Levels of a spiked oscillator, bounded by its classical partition function

In the continuum in three dimensions, H = −∇² + V(r) (ħ = 1, mass ½), with V(r) = r² + 1/r⁶. Bound the lowest level E for ℓ = 0, 1, 2, 3, 5, 6 and 9, from integrals of the Boltzmann factor e^(−tV). Errors, in brackets, are relative to the kinetic energy.

Bounds are rounded outwards (lower ones down, upper ones up). Errors come from the printed numbers, unless stated otherwise.

Dividing out r^ℓ makes each of these levels a ground state in D = 3 + 2ℓ dimensions. There the classical partition function is Z = cJ/t^(D/2), with J = ∫r^(D−1) e^(−tV) dr and c = 2^(1−D)/Γ(D/2). Golden–Thompson gives e^(−tE) ≤ Z for every t (Symanzik's bound). One can instead bound the kinetic energy by the density's entropy (log-Sobolev), and then use Gibbs' variational principle. That raises the bound to E ≥ (D ln(e/2) − ln Z)/t, which is exact for an oscillator. For comparison, Hardy's inequality gives E ≥ min[V + 0.25(D − 2)²/r²]. From above, ψ = e^(−tV/2) has the energy ⟨V⟩ + 0.25t²⟨V′²⟩, where V′ = 2r − 6/r⁷. Integrals are enclosed in interval arithmetic, and errors are measured from the middle of a validated node count's interval.

For ℓ = 0, D = 3, c = 1/(2√π) and 4.659 < E < 4.660, with a kinetic energy near 1.47.
- Hardy's inequality gives the minimum of V + 0.25/r², at r ≈ 1.2, so E ≥ 1.94 (185%).
- Symanzik, at t = 1.7: J ≈ 0.04159 and ln Z ≈ −5.241, so E ≥ 3.08 (107%).
- Log-Sobolev, at t = 1.2: J ≈ 0.1307, so tE is at least about 0.921 + 3.574, and E ≥ 3.74 (63%). Numerically, Gibbs' step causes 31% of the unrounded error.
- The trial state, at t = 0.59: ⟨V⟩ ≈ 3.412 and ⟨V′²⟩ ≈ 20.698, so E ≤ 5.22 (38%).

The log-Sobolev bound in the other sectors:
ℓ | c | t | J | ln Z | lower
1 | 1/(12√π) | 1.1 | 0.3712 | −4.287 | 5.29 (14%)
2 | 1/(120√π) | 1 | 1.4853 | −4.9642 | 7.112 (2.4%)
3 | 1/(1680√π) | 1 | 5.5481 | −6.2855 | 9.047 (0.36%)
5 | 1/(665280√π) | 1.002 | 140.5358 | −9.047853 | 13.01091 (0.0076%)
6 | 1/(17297280√π) | 1.001 | 922.989840 | −10.41830279 | 15.006088 (0.0013%)
9 | 1/(670442572800√π) | 1.0002 | 564519.063 | −14.56193919 | 21.0016480 (0.000021%)

The other two lower bounds, the trial state's upper bound, and the true level with its uncertified kinetic energy:
ℓ | Hardy | Symanzik | trial state | E between | ⟨T⟩
1 | 3.22 (107%) | 4.09 (68%) | 5.96 (16%) | 5.607 and 5.608 | 2.23
2 | 5.06 (64%) | 5.34 (56%) | 7.37 (5.3%) | 7.1924 and 7.1925 | 3.32
3 | 7.02 (46%) | 6.71 (53%) | 9.122 (1.3%) | 9.0627 and 9.0628 | 4.42
5 | 11.00 (31%) | 9.58 (53%) | 13.0153 (0.060%) | 13.011402 and 13.011403 | 6.48
6 | 13.00 (27%) | 11.04 (53%) | 15.00710 (0.012%) | 15.0061880 and 15.0061881 | 7.49
9 | 19.0 (19%) | 15.4 (53%) | 21.001668 (0.00017%) | 21.0016501 and 21.0016503 | 10.5

Hardy beats Symanzik for ℓ = 3, 5, 6 and 9, but never beats log-Sobolev here.